Bounds on BeH₆⁸⁺ (centred octahedron, R = 2.5 bohr) carried over from other molecules

Two electrons move in the continuum around fixed nuclei: Be and H(2) are the poles of a regular octahedron and H(3), H(4), H(5) and H(6) go round its equator, all at a distance R from H(1) at its centre, where R = 2.5. In atomic units Ĥ = h₁ + h₂ + 1/r₁₂, with h = −∇²/2 − 1/r_H(1) − 4/r_Be − 1/r_H(2) − 1/r_H(3) − 1/r_H(4) − 1/r_H(5) − 1/r_H(6). Energies omit the nuclear repulsion, 5·1/2.5 + 4/2.5 + 8·1/3.5355 + 4·4/3.5355 + 2·1/5 + 4/5 ≈ 11.588. The point group is C4v, with H(1) at (0, 0, −0.75), Be at (0, 0, 1.75), H(2) at (0, 0, −3.25) and H(3) at (2.50, 0, −0.75) and the others placed by symmetry. How well do certified results for other charges and sizes bound the energy E of its lowest singlet and triplet, with no new integral?

Bounds are rounded outwards (lower ones down, upper ones up), with L/κ and its weighted sum rounded down and the cost of missing charge up. Percentages come from the printed numbers.

Let another molecule have the certified lower bound L, and fit on some of these centres when enlarged κ times. Scaling gives κT − ΣZ/r + 1/r₁₂ ≥ L/κ with its charges Z, where T is the kinetic energy. Averaging over equivalent placings shares those charges out. From a library of solved molecules of comparable charge and size, a linear program picks some, with weights w that use no more repulsion than Ĥ has (Σw ≤ 1), and leave a share t = 1 − Σwκ ≥ 0 of T. If charges totalling z are missing once w is rounded down, they and tT are bounded like a hydrogenic atom, which costs z²/t for singlets and 5z²/(8t) for triplets. Then E is at least Σ wL/κ less that cost. Each row names a molecule, its charges and the centres that it is put on, and κ is the first two centres' distance here over that in the molecule (rounded up if irrational).

singlets of diatomics | L | κ | Z at H(1) | Z at Be | Z at H(2) | Z at H(3) | L/κ | w
N₂¹²⁺ (7, 7) on H(1), H(3) | −57.682 | 2.5/1.5 = 5/3 | 7 | 0 | 0 | 1.75 | −34.610 | 1/7
N₂¹²⁺ (7, 7) on H(2), H(3) | −57.682 | 3.535534/1.5 ≈ 2.35703 | 0 | 0 | 7 | 1.75 | −24.473 | 0.02
weighted sum |  | 29949763/105000000 | 1 | 0 | 0.14 | 0.285 | −5.4338 | 57/350

With z = 4 + 0.86 + 4·0.715 and t = 75050237/105000000, E ≥ −5.4338 − 83.3820 = −88.8158.

singlets of up to five centres | L | κ | Z at H(1) | Z at Be | Z at H(2) | Z at H(3) | L/κ | w
N₂¹²⁺ (7, 7) on H(1), Be | −57.682 | 2.5/1.5 = 5/3 | 7 | 7 | 0 | 0 | −34.610 | 1/28
He₄H⁷⁺ (1, 2, 2, 2, 2) on H(1), Be, H(3), H(2), H(5) | −7.796 | 2.5/2.5 = 1 | 1 | 2 | 2 | 1 | −7.796 | 0.5
He₄H⁷⁺ (1, 2, 2, 2, 2) on H(1), H(3), H(4), H(5), H(6) | −7.796 | 2.5/2.5 = 1 | 1 | 0 | 0 | 2 | −7.796 | 0.25
weighted sum |  | 17/21 | 1 | 1.25 | 1 | 1 | −7.0831 | 11/14

With z = 2.75 and t = 4/21, E ≥ −7.0831 − 39.7032 = −46.7863.

singlets of up to seven centres | L | κ | Z at H(1) | Z at Be | Z at H(2) | Z at H(3) | L/κ | w
LiH₆⁷⁺ (1, 3, 1, 1, 1, 1, 1) on H(1), Be, H(2), H(3), H(4), H(5), H(6) | −10.175 | 2.5/3 = 5/6 | 1 | 3 | 1 | 1 | −12.210 | 1
weighted sum |  | 5/6 | 1 | 3 | 1 | 1 | −12.2100 | 1

With z = 1 and t = 1/6, E ≥ −12.2100 − 6.0000 = −18.2100. From above, the library's best singlet trial function for this shape, that of LiH₆⁷⁺ (1, 3, 1, 1, 1, 1, 1) on H(1), Be, H(2), H(3), H(4), H(5), H(6), with κ = 5/6, has T ≤ 7.251, 1/r₁₂ ≤ 1.562 and Σ1/r ≥ 0.674 at H(1), 5.360 at Be, 0.335 at H(2) and 0.473 at H(3)/H(4)/H(5)/H(6), so E ≤ 7.251/(5/6)² + (1.562 − 0.674 − 4·5.360 − 0.335 − 4·0.473)/(5/6) ≤ −16.893.

triplets of diatomics | L | κ | Z at H(1) | Z at Be | Z at H(2) | Z at H(3) | L/κ | w
BLi⁶⁺ (5, 3) on Be, H(1) | −19.815 | 2.5/2.5 = 1 | 3 | 5 | 0 | 0 | −19.815 | 1/3
weighted sum |  | 1/3 | 1 | 5/3 | 0 | 0 | −6.6050 | 1/3

With z = 7/3 + 1 + 4·1 and t = 2/3, E ≥ −6.6050 − 50.4167 = −57.0217.

triplets of up to five centres | L | κ | Z at H(1) | Z at Be | Z at H(2) | Z at H(3) | L/κ | w
N₂¹²⁺ (7, 7) on H(1), Be | −57.681 | 2.5/1.5 = 5/3 | 7 | 7 | 0 | 0 | −34.609 | 0.024
He₄H⁷⁺ (1, 2, 2, 2, 2) on H(1), Be, H(3), H(2), H(5) | −7.764 | 2.5/2.5 = 1 | 1 | 2 | 2 | 1 | −7.764 | 0.5
He₄H⁷⁺ (1, 2, 2, 2, 2) on H(1), H(3), H(4), H(5), H(6) | −7.764 | 2.5/2.5 = 1 | 1 | 0 | 0 | 2 | −7.764 | 0.25
weighted sum |  | 0.79 | 0.918 | 1.168 | 1 | 1 | −6.6537 | 0.774

With z = 0.082 + 2.832 and t = 0.21, E ≥ −6.6537 − 25.2721 = −31.9258.

triplets of up to seven centres | L | κ | Z at H(1) | Z at Be | Z at H(2) | Z at H(3) | L/κ | w
LiH₆⁷⁺ (1, 3, 1, 1, 1, 1, 1) on H(1), Be, H(2), H(3), H(4), H(5), H(6) | −8.773 | 2.5/3 = 5/6 | 1 | 3 | 1 | 1 | −10.528 | 1
weighted sum |  | 5/6 | 1 | 3 | 1 | 1 | −10.5280 | 1

With z = 1 and t = 1/6, E ≥ −10.5280 − 3.7500 = −14.2780. From above, the library's best triplet trial function for this shape, that of LiH₆⁷⁺ (1, 3, 1, 1, 1, 1, 1) on H(1), Be, H(2), H(3), H(4), H(5), H(6), with κ = 5/6, has T ≤ 5.098, 1/r₁₂ ≤ 0.351 and Σ1/r ≥ 1.376 at H(1), 3.356 at Be, 0.483 at H(2) and 0.572 at H(3)/H(4)/H(5)/H(6), so E ≤ 5.098/(5/6)² + (0.351 − 1.376 − 4·3.356 − 0.483 − 4·0.572)/(5/6) ≤ −13.322.

Solving this system directly shows the losses. In brackets is each bound's distance from the direct upper bound, relative to the ionization energy (the ion's ground energy, from a separate trial function, less this level's upper bound: −9.733 + 17.123 = 7.390 for ¹A₁, −9.733 + 13.456 = 3.723 for ³A₁):

spin | direct enclosure | direct, without electron repulsion | carried lower bounds | carried upper bound
singlet | [−17.12323660, −17.12322675] | −19.472 (32%) | −88.8158 (970%), −46.7863 (401%), −18.2100 (15%) | −16.893 (3.1%)
triplet | [−13.45863, −13.45680] | −14.020 (15%) | −57.0217 (1170%), −31.9258 (496%), −14.2780 (22%) | −13.322 (3.6%)

The carried bounds alone put the triplet at least 2.6150 above the singlet.